Stability against breakup of charges (+2, −2, −1, +2) of masses (10, 10, 5, 1) in a plane

Four point charges move in a continuous plane, with H = Σ pᵢ²/2mᵢ + Σᵢ<ⱼ qᵢqⱼ/rᵢⱼ and ħ = 1. Particles 1 to 4 have charges +2, −2, −1, +2 and masses 10, 10, 5, 1. E is the bottom of the spectrum, at zero total momentum. Labels such as 12 name groups of particles. Is there a bound state, and by how much?

All bounds are rounded outwards (lower ones down, upper ones up). Percentages come from the printed numbers and, except the first trial function's, are rounded down.

By the HVZ theorem the continuum starts at the lowest breakup into two fragments. A trial energy proves binding only against lower bounds on those. A fragment with no attraction counts as 0, and a pair with attraction −g/r and ν = 1/mᵢ + 1/mⱼ has −2g²/ν. Triples are bounded below by a verified local energy (Barta) or by their pairs. Upper bounds come from Gaussians or from their own breakups. Rounded outwards:
12: g = 4, ν = 0.2, energy −160
13: g = 2, ν = 0.3, energy [−26.6667, −26.6666]
24: g = 4, ν = 1.1, energy [−29.0910, −29.0909]
34: g = 2, ν = 1.2, energy [−6.6667, −6.6666]
123: [−160.2650, −160.0000], not shown to be below its pair 12
124: [−160.2240, −160.0000], not shown to be below its pair 12
134: [−26.7130, −26.6666], not shown to be below its pair 13
234: [−29.4455, −29.1715], at least 0.27% below its pair 24

The breakups are:
fragments | their charges | energy
12 + 34 | 0, +1 | [−166.6667, −166.6666]
124 + 3 | +2, −1 | [−160.2240, −160.0000]
123 + 4 | −1, +2 | [−160.2650, −160.0000]
13 + 24 | +1, 0 | [−55.7577, −55.7575]
234 + 1 | −1, +2 | [−29.4455, −29.1715]
134 + 2 | +3, −2 | [−26.7130, −26.6666]
14 + 23 | +4, −3 | 0
The lowest is 12 + 34.

A first trial function is exp(−Σ aᵢⱼrᵢⱼ²), with a₁₂ = 630, a₁₃ = 0.47, a₂₄ = 0.14, a₃₄ = 4.3 and the rest zero. Its kinetic energy is Σaν ≈ (630 × 0.2 + 0.47 × 0.3 + 0.14 × 1.1 + 4.3 × 1.2) ≈ 131.5. Each ⟨1/r⟩ is √(2π/Ω), where Ω is the pair's resistance in a network of conductances aᵢⱼ: Ω₁₂ = 0.001587, Ω₁₃ = 1.651, Ω₁₄ = 1.774, Ω₂₃ = 1.652, Ω₂₄ = 1.775, Ω₃₄ = 0.2269. The potential energy is −4 × 62.92 − 2 × 1.951 + 4 × 1.882 + 2 × 1.950 − 4 × 1.881 − 2 × 5.262 ≈ −262.2. The total, about −130.7, is 22% short of −166.6667.

Sums of such Gaussians, with every aᵢⱼ locally optimized as a random search adds terms, under a growing cap on their widths, give in ball arithmetic the upper bounds U. Margins are relative, and rounded down.
Gaussians | U | margin below −166.6667 | seconds
1 | −130.88 | −21.5% | 0.08
3 | −163.07 | −2.16% | 0.3
8 | −166.14 | −0.317% | 0.8
20 | −166.6394 | −0.0164% | 1.9
60 | −166.6657 | −6.00×10⁻⁴% | 4.2
200 | −166.6708 | 0.00245% | 14

U first passes −166.6667 with 200 Gaussians. The system is bound, by at least 0.00410. A separate splitting of H into triples gives E ≥ −168.58, so the binding energy is at most 1.92.

In the last trial state (⟨1/r⟩ is rounded so as to raise the energy, and ⟨r⟩ is uncertified):
pairs | qᵢqⱼ | ⟨1/r⟩ | ⟨r⟩ | ⟨r⟩ of the pair alone
12 | −4 | 79.984 | 0.0250 | 0.0250
13 | −2 | 0.89985 | 2.92 | 0.0750
14 | +4 | 0.83266 | 2.94 | –
23 | +2 | 0.88429 | 2.92 | –
24 | −4 | 0.84162 | 2.94 | 0.138
34 | −2 | 6.6687 | 0.300 | 0.300